Two electrons in a triple well, in one dimension

Two electrons (ħ = m = 1) move in the continuum on the whole line, in the potential v(x) = −2.5 exp(−(x + 2.5)²) − 2 exp(−x²) − 2 exp(−(x − 2.5)²). They have the softened Coulomb repulsion w(r) = 1/√(r² + 0.25). E is the lowest singlet, and E′ the lowest triplet.

Bounds, including those on v, orbital energies and Onsager's cost, are rounded outwards (lower ones down, upper ones up). Gaps come from the printed numbers.

Cutting the line at ±7 with Neumann conditions can only lower E, and v ≥ −0.001 outside. With one or two electrons out there, their repulsion dropped and the rest bounded as below, the energy is at least −1.643 − 0.001 = −1.644 or −2 × 0.001 = −0.002. So a lower bound for |x| < 7 holds on the whole line, up to −1.644.

Inside the cuts, orbitals 1 to 4 have energies of at least −1.643, −1.348, −1.094, −0.304. Dropping w gives E ≥ −2 × 1.643 = −3.286.

Onsager: w is positive definite, so the two electrons with countercharges 0.7, 0.5 and 0.4 at −2.5, 0 and 2.5 have energy ≥ 0, self-terms included. In place of their repulsion, v gains 0.7w(|x + 2.5|) + 0.5w(|x|) + 0.4w(|x − 2.5|), at a cost of ½(2 + 0.7² + 0.5² + 0.4²)w(0) + 0.55w(2.5) + 0.28w(5) ≤ 3.172. The new levels inside the cuts give E ≥ −2 × 0.385 − 3.172 = −3.942, worse than dropping w.

A preliminary trial state gives E ≤ −2.71. Bazley's inequality w ≥ P[P(w + c)⁻¹P]⁻¹P − c holds for any projection P and shift c > 0. If P keeps the orbital products with energy under the cutoff −2.71 + c, all others stay at or above −2.71, and a finite matrix gives the bound. For the orbitals (1,1) alone, ⟨w⟩ ≈ 1.159 would become 1/0.6799 − 0.5 ≈ 0.971 at c = 0.5. The cutoff −2.21 keeps five singlets and gives −2.716. The best trial state's main configurations in the first eight orbitals have these uncertified weights.
orbitals | energy | in that matrix's lowest state | in the best trial state
(1,2) | −1.643 − 1.348 = −2.991 | 0.7185 | 0.7207
(1,1) | −2 × 1.643 = −3.286 | 0.1279 | 0.1215
(1,3) | −1.643 − 1.094 = −2.737 | 0.1109 | 0.1145
(2,2) | −2 × 1.348 = −2.696 | 0.0401 | 0.0398
(2,3) | −1.348 − 1.094 = −2.442 | 0.0026 | 0.0024
(1,4) | −1.643 − 0.304 = −1.947 | left out | 0.0005
all others | – | under 0.0005 | 0.0006

Rayleigh–Ritz with walls at ±7 gives upper bounds, and gaps are relative to w's effect, 0.572.
c | cutoff | Neumann states | lower | upper | gap | time
0.5 | −2.21 | 5 | −2.7151 | −2.7119 | 0.56% | 0.10 s
1.5 | −1.21 | 14 | −2.71408 | −2.71358 | 0.087% | 0.10 s
3 | 0.29 | 37 | −2.71396 | −2.71384 | 0.021% | 0.12 s
10 | 7.29 | 155 | −2.713925 | −2.713907 | 0.0031% | 0.17 s
So −2.713925 ≤ E ≤ −2.713907. The trial state has ⟨w⟩ ≈ 0.269 and largest natural occupations 1.266, 0.728, 0.006, under 0.001, with 0.95, 0.31 and 0.74 electrons nearest to x = −2.5, 0 and 2.5.

The same method encloses the other state.
state | bound without w (inside the cuts) | main orbitals and weight | lower | upper | minus E
lowest triplet | −2.991 | (1,2), 89% | −2.707527 | −2.707511 | [0.006380, 0.006414]

Other repulsions give:
w | E | E′ − E
0.1/√(r² + 0.25) | [−3.17353, −3.17352] | [0.21527, 0.21530]
0.25/√(r² + 0.25) | [−3.02816, −3.02814] | [0.11621, 0.11625]
0.5/√(r² + 0.25) | [−2.87446, −2.87444] | [0.03495, 0.03499]
1.5/√(r² + 0.25) | [−2.58818, −2.58815] | [0.00186, 0.00192]